BH₂⁶⁺ as an equilateral triangle: a lower bound from the local energy, built term by term

An electron moves around these fixed nuclei, with positions (x, y, z) in bohr:
  1: charge 5 at (0.008, 0, 0)
  2: charge 1 at (−0.511, 0.3, 0)
  3: charge 1 at (−0.511, −0.3, 0)
E is the ground-state energy. In atomic units, without the constant repulsion between the nuclei, H = −∇²/2 + V, where V is the sum over the nuclei of −(charge)/(distance from the nucleus). Write Δ for ∇².
A variational calculation with many Gaussians gives E ≈ −15.880 (computed). The task is to prove a lower bound without a basis set.

Terms that are alike share a coefficient, and are written as sums:
  Σ is over all the nuclei
  Σ_A is over nucleus 1
  Σ_B is over nuclei 2 and 3
  Σ_K is over the pairs (1, 2) and (1, 3), 0.60 apart
  Σ_L is over the pair (2, 3), 0.60 apart
Inside a sum, a is the electron's distance from the first nucleus and b from the second. So |∇a| = 1 and Δa = 2/a, and c = ∇a·∇b is the cosine of the angle between the directions to the two nuclei. Also r² = x² + y² + z².

The local energy of φ = exp(−S) is
  W = Hφ/φ = V + ΔS/2 − |∇S|²/2.
For any state ψ, integration by parts gives ⟨ψ|H − W|ψ⟩ = ∫|∇ψ − ψ∇φ/φ|²/2 ≥ 0, so E ≥ inf W (Barta's inequality). Here S must be finite inside the region. It may have cusps, but no kink across a surface, which would add a delta function to W. W is concave in the coefficients of S, so optimizing them is a convex problem with one constraint for each configuration, and only a few constraints are active. Adding a multiple of f to S changes W at the rate Δf/2 − ∇S·∇f. It can raise the best bound by at most its coefficient times the sum of these rates, weighted by the active constraints' Lagrange multipliers. Limits are for ε → 0⁺. Where W diverges, the constraint is that its leading coefficient is not negative, and the rates are those of that coefficient. The rates use the printed coefficients. Multipliers and optimized values are only computed. The multipliers add up to 1, apart from those where W diverges, and negligible ones are left out. “Proved” means that W ≥ the bound was verified for all configurations by interval arithmetic on boxes, with 1/r as a coordinate far away, and with each pole bounded through its coefficient. Proved bounds are rounded down, and the gaps and their percentages come from the bounds and E as printed.

Start with S = α Σ_A(a) + β Σ_B(a), a product of orbitals on all the nuclei. W's poles at the nuclei must not be negative, so α ≥ 5 and β ≥ 1. But far away all the ∇a are parallel, so |∇S|² tends to at least 49, and the best bound is only −49/2. S needs each cusp only near its own nucleus.

Each new term comes from a scan of simple ones, with additive constants sized from the variational calculation. Every candidate in turn is added, with all the coefficients roughly optimized, and one is picked by how close its bound comes to the computed E, with a penalty for a long formula. The other candidates shown are sampled afterwards, favouring those that gain, but leaving out any that beat it or nearly tie. Pairs of the candidates shown are tried too, though some may be skipped. A pair is kept only if it looks clearly better than those tried that include the term picked and have no tiny coefficient. The search also tries dropping a term that it added earlier. These tries are reported only when they are adopted.

Round 1. About 170 candidates are tried for a term γf, including these:
  f = (x³ − 3xy²)/(0.2 + r²)³, Δf = −54x³/(0.2 + r²)⁴ + 162xy²/(0.2 + r²)⁴ + 48r²x³/(0.2 + r²)⁵ − 144r²xy²/(0.2 + r²)⁵.
  f = Σ_A(1/(0.02 + a²)), Δf = Σ_A(8a²/(0.02 + a²)³ − 6/(0.02 + a²)²).
  f = ln(10 Σ_A(exp(−2.5a)) + Σ_B(exp(−2.5a))).
  f = ln(0.03 Σ_A(exp(−2.5a)) + Σ_B(exp(−2.5a))).
With all the coefficients optimized again:
  f | best γ | bound
  (x³ − 3xy²)/(0.2 + r²)³ | no gain (meaning under about 1% of what is left to gain)
  Σ_A(1/(0.02 + a²)) | no gain
  ln(10 Σ_A(exp(−2.5a)) + Σ_B(exp(−2.5a))) | −1.3 | −16.08
  ln(0.03 Σ_A(exp(−2.5a)) + Σ_B(exp(−2.5a))) | −0.75 | −19.35
Keep ln(10 Σ_A(exp(−2.5a)) + Σ_B(exp(−2.5a))), so that S = α Σ_A(a) + β Σ_B(a) + γ ln(10 Σ_A(exp(−2.5a)) + Σ_B(exp(−2.5a))).
With γ = −1.34, β = 0.05 and α = 1.826, E ≥ −16.087 is proved, which leaves a gap of 0.21 to the computed E.
At the optimum, the active constraints are:
  (1) (−0.22, 0, 0.25), 0.34 from nucleus 1: multiplier 0.64
  (2) (0.125, 0, 0), 0.12 from nucleus 1: multiplier 0.36

Round 2. About 170 candidates are tried for a term δf, including these:
  f = ln(Σ(1/(0.1 + a)⁴)), for which, with m for the sum, ∇m = Σ((−4/(0.1 + a)⁵)∇a), Δm = Σ(20/(0.1 + a)⁶ − 8/(a(0.1 + a)⁵)) and Δf = Δm/m − |∇m|²/m².
  f = Σ_L((a − b)²/(a + b)²), Δf = Σ_L(4(a − b)/(a(a + b)²) − 4(a − b)/(b(a + b)²) + 4(1 − c)/(a + b)² − 4(a − b)²/(a(a + b)³) − 4(a − b)²/(b(a + b)³) + 12(1 + c)(a − b)²/(a + b)⁴).
  f = Σ_K(ln(a + b)), Δf = Σ_K(2/(a(a + b)) + 2/(b(a + b)) − 2(1 + c)/(a + b)²).
  f = ln(Σ(a)), for which, with m for the sum, ∇m = Σ((1)∇a), Δm = Σ(2/a) and Δf = Δm/m − |∇m|²/m².
  f = Σ_K(ln(0.05 + (a − b)²)), Δf = Σ_K(4(a − b)/(a(0.05 + (a − b)²)) − 4(a − b)/(b(0.05 + (a − b)²)) + 4(1 − c)/(0.05 + (a − b)²) + 8(a − b)²(c − 1)/(0.05 + (a − b)²)²).
  f = Σ_K(ln(0.2 + (a − b)²)), Δf = Σ_K(4(a − b)/(a(0.2 + (a − b)²)) − 4(a − b)/(b(0.2 + (a − b)²)) + 4(1 − c)/(0.2 + (a − b)²) + 8(a − b)²(c − 1)/(0.2 + (a − b)²)²).
With all the coefficients optimized again:
  f | rates at (1), (2) | weighted sum | best δ | bound
  ln(Σ(1/(0.1 + a)⁴)) | 31, −17 | 14 | 0.0016 | −16.064
  Σ_L((a − b)²/(a + b)²) | 1.6, 0.37 | 1.2 | 0.0076 | −16.077
  Σ_K(ln(a + b)) | −2.8, −5.7 | −3.8 | −0.038 | −15.946
  ln(Σ(a)) | 0.46, −3.9 | −1.1 | −0.058 | −16.032
  Σ_K(ln(0.05 + (a − b)²)) | 52, −40 | 19 | 0.0012 | −16.075
  Σ_K(ln(0.2 + (a − b)²)) | 25, −29 | 5.6 | 0.0043 | −16.065
Keep Σ_K(ln(a + b)), so that S = α Σ_A(a) + β Σ_B(a) + γ ln(10 Σ_A(exp(−2.5a)) + Σ_B(exp(−2.5a))) + δ Σ_K(ln(a + b)).
With δ = −0.038, γ = −1.35, β = 0.106 and α = 1.897, E ≥ −15.948 is proved, which leaves a gap of 0.068.
At the optimum, the active constraints are:
  (1) (−0.17, 0, 0.34), 0.38 from nucleus 1: multiplier 0.95
  (2) (0.19, 0, 0), 0.18 from nucleus 1: multiplier 0.04
  (3) (−0.69, 0.38, 0), 0.20 from nucleus 2: multiplier 0.01
  (4) (0.008 + ε, 0, 0), on nucleus 1: εW → α − 2.39γ + 3.34δ − 5 (to three digits), multiplier 2.3

Round 3. About 160 candidates are tried for a term ηf, including these:
  f = 1/(0.05 + r²), Δf = 8r²/(0.05 + r²)³ − 6/(0.05 + r²)².
  f = Σ_A(ln(0.02 + a²)), Δf = Σ_A(6/(0.02 + a²) − 4a²/(0.02 + a²)²).
  f = ln(2 Σ_A(exp(−5a)) + Σ_B(exp(−5a))).
  f = Σ_K(1/(a + b)), Δf = Σ_K(−2/(a(a + b)²) − 2/(b(a + b)²) + 4(1 + c)/(a + b)³).
  f = Σ_L(ab/(a + b)), Δf = Σ_L(2a/(b(a + b)) + 2b/(a(a + b)) + 2c/(a + b) − 2a(2 + c)/(a + b)² − 2b(2 + c)/(a + b)² + 4ab(1 + c)/(a + b)³).
  f = Σ_L(ab/(0.1 + a + b)), Δf = Σ_L(2a/(b(0.1 + a + b)) + 2b/(a(0.1 + a + b)) + 2c/(0.1 + a + b) − 2a(2 + c)/(0.1 + a + b)² − 2b(2 + c)/(0.1 + a + b)² + 4ab(1 + c)/(0.1 + a + b)³).
The rates are left out, because not all their weighted sums are reliable.
With all the coefficients optimized again:
  f | best η | bound
  1/(0.05 + r²) | 0.00013 | −15.935
  Σ_A(ln(0.02 + a²)) | −0.0012 | −15.931
  ln(2 Σ_A(exp(−5a)) + Σ_B(exp(−5a))) | 0.040 | −15.915
  Σ_K(1/(a + b)) | −0.013 | −15.926
  Σ_L(ab/(a + b)) | −0.057 | −15.936
  Σ_L(ab/(0.1 + a + b)) | −0.061 | −15.935
Keep ln(2 Σ_A(exp(−5a)) + Σ_B(exp(−5a))), so that S = α Σ_A(a) + β Σ_B(a) + γ ln(10 Σ_A(exp(−2.5a)) + Σ_B(exp(−2.5a))) + δ Σ_K(ln(a + b)) + η ln(2 Σ_A(exp(−5a)) + Σ_B(exp(−5a))).
With η = 0.04, δ = −0.04, γ = −1.6, β = 0.096 and α = 1.4951, E ≥ −15.916 is proved, which leaves a gap of 0.036.
At the optimum, the active constraints are:
  (1) (−0.07, 0, 0.32), 0.33 from nucleus 1: multiplier 0.926
  (2) (−0.34, 0.21, 0), 0.19 from nucleus 2: multiplier 0.07
  (3) (−0.66, 0.39, 0), 0.17 from nucleus 2: multiplier 0.004
  (4) (0.008 + ε, 0, 0), on nucleus 1: εW → α − 2.39γ + 3.34δ − 4.76η − 5 (to three digits), multiplier 2

Round 4. About 150 candidates are tried for a term ζf, including these:
  f = Σ_K((a − b)⁴), Δf = Σ_K(8(a − b)³/a − 8(a − b)³/b + 24(1 − c)(a − b)²).
  f = Σ_L(ln(0.2 + (a − b)²)), Δf = Σ_L(4(a − b)/(a(0.2 + (a − b)²)) − 4(a − b)/(b(0.2 + (a − b)²)) + 4(1 − c)/(0.2 + (a − b)²) + 8(a − b)²(c − 1)/(0.2 + (a − b)²)²).
  f = Σ_K(1/(a + b)).
  f = ln(Σ(exp(−10a))), for which, with m for the sum, ∇m = Σ((−10 exp(−10a))∇a), Δm = Σ((100 − 20/a) exp(−10a)) and Δf = Δm/m − |∇m|²/m².
  f = 1/(0.05 + r²).
With all the coefficients optimized again:
  f | rates at (1), (2), (3), (4) | weighted sum | best ζ | bound
  Σ_K((a − b)⁴) | 1.7, 0.85, −3.8, −1.7 | −1.8 | −0.0013 | −15.913
  Σ_L(ln(0.2 + (a − b)²)) | 4.7, −17, −6.5, 0 | 3.1 | 0.0019 | −15.910
  Σ_K(1/(a + b)) | 11.4, −17.2, 12.4, −5.57 | −1.7 | −0.013 | −15.897
  ln(Σ(exp(−10a))) | 24.4, −58.1, −4.69, −9.95 | −1.4 | −0.0016 | −15.913
  1/(0.05 + r²) | 120, 76, 21, 0 | 120 | 0.000034 | −15.911
Keep Σ_K(1/(a + b)), so that S = α Σ_A(a) + β Σ_B(a) + γ ln(10 Σ_A(exp(−2.5a)) + Σ_B(exp(−2.5a))) + δ Σ_K(ln(a + b)) + η ln(2 Σ_A(exp(−5a)) + Σ_B(exp(−5a))) + ζ Σ_K(1/(a + b)).
With ζ = −0.014, η = 0.043, δ = −0.076, γ = −1.63, β = 0.1187 and α = 1.4807, E ≥ −15.898 is proved, which leaves a gap of 0.018.

In all, S = 1.4807 Σ_A(a) + 0.1187 Σ_B(a) − 1.63 ln(10 Σ_A(exp(−2.5a)) + Σ_B(exp(−2.5a))) − 0.076 Σ_K(ln(a + b)) + 0.043 ln(2 Σ_A(exp(−5a)) + Σ_B(exp(−5a))) − 0.014 Σ_K(1/(a + b))
gives E ≥ −15.898. The gap is 0.11% of the binding energy, −E.